A particle in a polyomino of 14 squares with one partition

A · · · ·
B C D · ·
E F G H I
J K L M N

A to N are unit squares. A wall of zero thickness stands between C and D. Bound the lowest eigenvalue λ of the continuum −∇² in the lettered region, with ψ = 0 on its walls. How much does λ rise when one square is removed?

Bounds, including those on each rise, are rounded outwards (lower ones down, upper ones up). Gaps and rises come from the printed bounds.

Enlarging the region lowers λ, so the enclosing 5×4 box gives λ ≥ π²(1/25 + 1/16) ≥ 1.011. Rounding it into a disc of the same area 14 also lowers it (Faber–Krahn), so λ ≥ 2.4048²π/14 ≥ 1.297. Along a wall-to-wall chord of length ℓ, the kinetic energy is at least π²/ℓ² per unit probability. Summed over the axis-parallel chords through a point, 1/ℓ² is 1/25 + 1/16 = 41/400 in E and J; 1/25 + 1/9 = 34/225 in F, G, K and L; 1/25 + 1/4 = 29/100 in H, I, M and N; 1/16 + 1/4 = 5/16 in B; 1/9 + 1/4 = 13/36 in C; 1/16 + 1 = 17/16 in A; and no less in D. So λ ≥ 41π²/400 ≥ 1.011.

The inscribed 5×2 rectangle EFGHIJKLMN gives λ ≤ 29π²/100 ≤ 2.863. A better trial state mixes the normalized ground states of three rectangles, each extended by zero: u₁ on EFGHIJKLMN (5×2, level 2.863), u₂ on BCEFJK (2×3, level 3.565) and u₃ on DGL (1×3, level 10.97). Where they overlap, (∫uᵢuⱼ, ∫∇uᵢ·∇uⱼ) is (0.369, 0.551) for u₁u₂; (0.457, 0.682) for u₁u₃. These are rounded to the safe side, and ψ = 10u₁ + 5u₂ + u₃ has ∫ψ² ≥ 172.04 and ∫|∇ψ|² ≤ 455.135, so λ ≤ 2.646.

Hersch's method gives each shared edge its own number p, and adds p∫ψ² over that edge to the energy on one side and −p∫ψ² on the other, which changes nothing in total. Each square then separates into intervals with these Robin coefficients at their ends (∞ at walls), and λ is at least the lowest square's level. The table gives each interval's two coefficients and its ground state, with rounded constants and coordinates measured within the square, and adds up the exact levels, each rounded down.

square | x ends: ground state | y ends: ground state | level ≥
A | (∞, ∞): sin(πx) | (−2.8, ∞): sinh(2.78(1−y)) | 9.869 − 7.720 = 2.149
B | (∞, −0.34): sin(1.32x) | (−0.54, 2.8): sin(0.649(1−y) + 0.23) | 1.738 + 0.421 = 2.159
C | (0.34, ∞): sin(1.76(1−x)) | (−1.3, ∞): sinh(0.978(1−y)) | 3.102 − 0.956 = 2.146
D | (∞, ∞): sin(πx) | (−2.8, ∞): sinh(2.78(1−y)) | 9.869 − 7.720 = 2.149
E | (∞, −0.57): sin(1.09x) | (0.51, 0.54): cos(0.982y − 0.48) | 1.184 + 0.964 = 2.148
F | (0.57, 0.24): cos(0.859x − 0.59) | (0.44, 1.3): cos(1.19y − 0.36) | 0.737 + 1.407 = 2.144
G | (−0.24, 0.83): cos(0.570x + 0.40) | (0.32, 2.8): sin(1.35(1−y) + 0.45) | 0.325 + 1.830 = 2.155
H | (−0.83, 1.08): sinh(0.774(1−x) + 0.90) | (0.15, ∞): sin(1.66(1−y)) | −0.599 + 2.758 = 2.159
I | (−1.08, ∞): sinh(0.494(1−x)) | (−0.03, ∞): sin(1.55(1−y)) | −0.244 + 2.407 = 2.163
J | (∞, −0.71): sin(0.906x) | (∞, −0.51): sin(1.15y) | 0.821 + 1.333 = 2.154
K | (0.71, 0.07): cos(0.808x − 0.72) | (∞, −0.44): sin(1.23y) | 0.652 + 1.503 = 2.155
L | (−0.07, 0.53): cos(0.605x + 0.12) | (∞, −0.32): sin(1.34y) | 0.365 + 1.783 = 2.148
M | (−0.53, 1.12): sinh(0.0548(1−x) + 0.049) | (∞, −0.15): sin(1.47y) | −0.004 + 2.158 = 2.154
N | (−1.12, ∞): sinh(0.607(1−x)) | (∞, 0.03): sin(1.59y) | −0.369 + 2.527 = 2.158

Hence λ ≥ 2.144, set by F. Subdividing tightens this. Each row below uses the optimal p on its grid for the lower bound, and Rayleigh–Ritz with piecewise biquadratic functions for the upper one. Graded parts grow as 1:3:5:… from both ends.

parts per side | numbers p | functions | lower | upper | gap/upper | time
1 | 18 | 37 | 2.151 | 2.375 | 9.4% | 7 ms
2 equal | 92 | 185 | 2.200 | 2.341 | 6.0% | 20 ms
4 equal | 408 | 817 | 2.249 | 2.325 | 3.3% | 50 ms
8 equal | 1712 | 3425 | 2.277 | 2.317 | 1.7% | 0.2 s
8 graded | 1712 | 3425 | 2.294 | 2.312 | 0.78% | 0.2 s
16 graded | 7008 | 14017 | 2.3044 | 2.3098 | 0.23% | 1.1 s

The certificate's 2.144 closes 84% of the gap between Faber–Krahn's 1.297 and the upper bound 2.3098.

Removing a square can only raise λ. The same method encloses the new level, here for seven of the squares, favouring the well-occupied ones, beside the (uncertified) probability that each held before. Rises are measured from [2.3044, 2.3098].

removed | probability | lower | upper | rise
B, which cuts off A | 2.5% | 2.531 | 2.541 | 9.5% to 11%
F | 26% | 3.410 | 3.414 | 47% to 49%
G, which cuts off D | 18% | 3.420 | 3.424 | 48% to 49%
H | 5.4% | 2.594 | 2.603 | 12% to 13%
J | 3.5% | 2.678 | 2.690 | 15% to 17%
K | 13% | 3.326 | 3.334 | 43% to 45%
L | 12% | 3.171 | 3.182 | 37% to 39%